An electron in a hexagonal nanocrystal with 19 facets

In nm, the crystal is cut out by z ≤ 2, x − z ≤ 3, x + z ≤ 4 and x + 2z ≤ 5, with their images under rotations by 60° about z. Bound the lowest eigenvalue λ of the continuum −∇² with hard walls, and the confinement energy 38.1λ/m meV for an effective mass of m = 0.13 electron masses.

Bounds are rounded outwards (lower ones down, upper ones up). Gaps, percentages and energies in meV come from the printed bounds.

facet | copies | corners | area | distance from (0, 0, 0) | copies×area/distance
z = 2 | 1 | (−1, −√3/3, 2), (0, −2√3/3, 2), (1, −√3/3, 2), (1, √3/3, 2), (0, 2√3/3, 2), (−1, √3/3, 2) | 2√3 | 2 | √3
x − z = 3 | 6 | (0, 0, −3), (7/2, 7√3/6, 1/2), (7/2, −7√3/6, 1/2) | 49√6/12 | 3√2/2 | 49√3/3
x + z = 4 | 6 | (7/2, −7√3/6, 1/2), (7/2, 7√3/6, 1/2), (3, √3, 1), (3, −√3, 1) | 13√6/12 | 2√2 | 13√3/4
x + 2z = 5 | 6 | (1, −√3/3, 2), (3, −√3, 1), (3, √3, 1), (1, √3/3, 2) | 4√15/3 | √5 | 8√3

The volume is 4√3/3 + 49√3/2 + 26√3/3 + 40√3/3 = 287√3/6, and a ball of that volume has a lower level (Faber–Krahn), so λ ≥ 1.349. A trial state that is constant on scaled copies of the surface gives λ ≤ π²Σ(area/distance)/(3×volume) ≈ π²×49.508/(3×82.850), at most 1.966.

The section at height z has the area S = 18√3 + 12√3 z + 2√3 z² for −3 ≤ z ≤ 1/2, 32√3 − 16√3 z + 2√3 z² for 1/2 ≤ z ≤ 1 and 50√3 − 40√3 z + 8√3 z² for 1 ≤ z ≤ 2. By Faber–Krahn in the plane it costs at least V = (2.4048255…)²π/S, so the lowest level of −f″ + Vf is a lower bound. With each slab's least V, integrate −f″ + Vf = 1.25f downwards from f(2) = 0:

down to z | largest S | V ≥ | −f′/f
1.75 | 7.794 | 2.33 | 4.09
1.5 | 13.86 | 1.31 | 2.03
1.25 | 21.65 | 0.839 | 1.27
1 | 31.18 | 0.582 | 0.835
0.75 | 36.59 | 0.496 | 0.531
0.5 | 42.44 | 0.428 | 0.284
0.25 | 42.44 | 0.428 | 0.070
0 | 36.59 | 0.496 | −0.120
−0.25 | 31.18 | 0.582 | −0.298
−0.5 | 26.20 | 0.693 | −0.475
−0.75 | 21.65 | 0.839 | −0.657
−1 | 17.54 | 1.03 | −0.854
−1.25 | 13.86 | 1.31 | −1.07
−1.5 | 10.61 | 1.71 | −1.29
−1.75 | 7.794 | 2.33 | −1.50
−2 | 5.413 | 3.35 | −1.57
−2.25 | 3.464 | 5.24 | −1.01
−2.5 | 1.949 | 9.32 | 0.926
−2.75 | 0.8660 | 20.9 | 3.84
−3 | 0.2165 | 83.9 | 9.01

With no node, λ ≥ 1.25. Among states even under x → −x and y → −y, Liu's Crouzeix–Raviart bound (10866 faces) puts the first two levels above 1.47 and 3.11. Given the second, Lehmann–Goerisch turns each Ritz upper bound into a lower one, here with polynomials on 89 tetrahedra:

degree | functions | lower | upper | gap/upper | time
2 | 112 | 1.571 | 1.637 | 4.0% | 20 ms
3 | 383 | 1.6021 | 1.6076 | 0.34% | 60 ms
4 | 916 | 1.60456 | 1.60543 | 0.054% | 0.1 s
6 | 3124 | 1.60500 | 1.60515 | 0.0093% | 0.6 s

With 1.60500 ≤ λ ≤ 1.60515, the energy is 470.388 to 470.433 meV, of which Faber–Krahn proves 84% and the slices 78%. The lowest level that is odd under x → −x lies in [2.9052, 2.9079], by the same method, so it is 381.01 to 381.85 meV higher.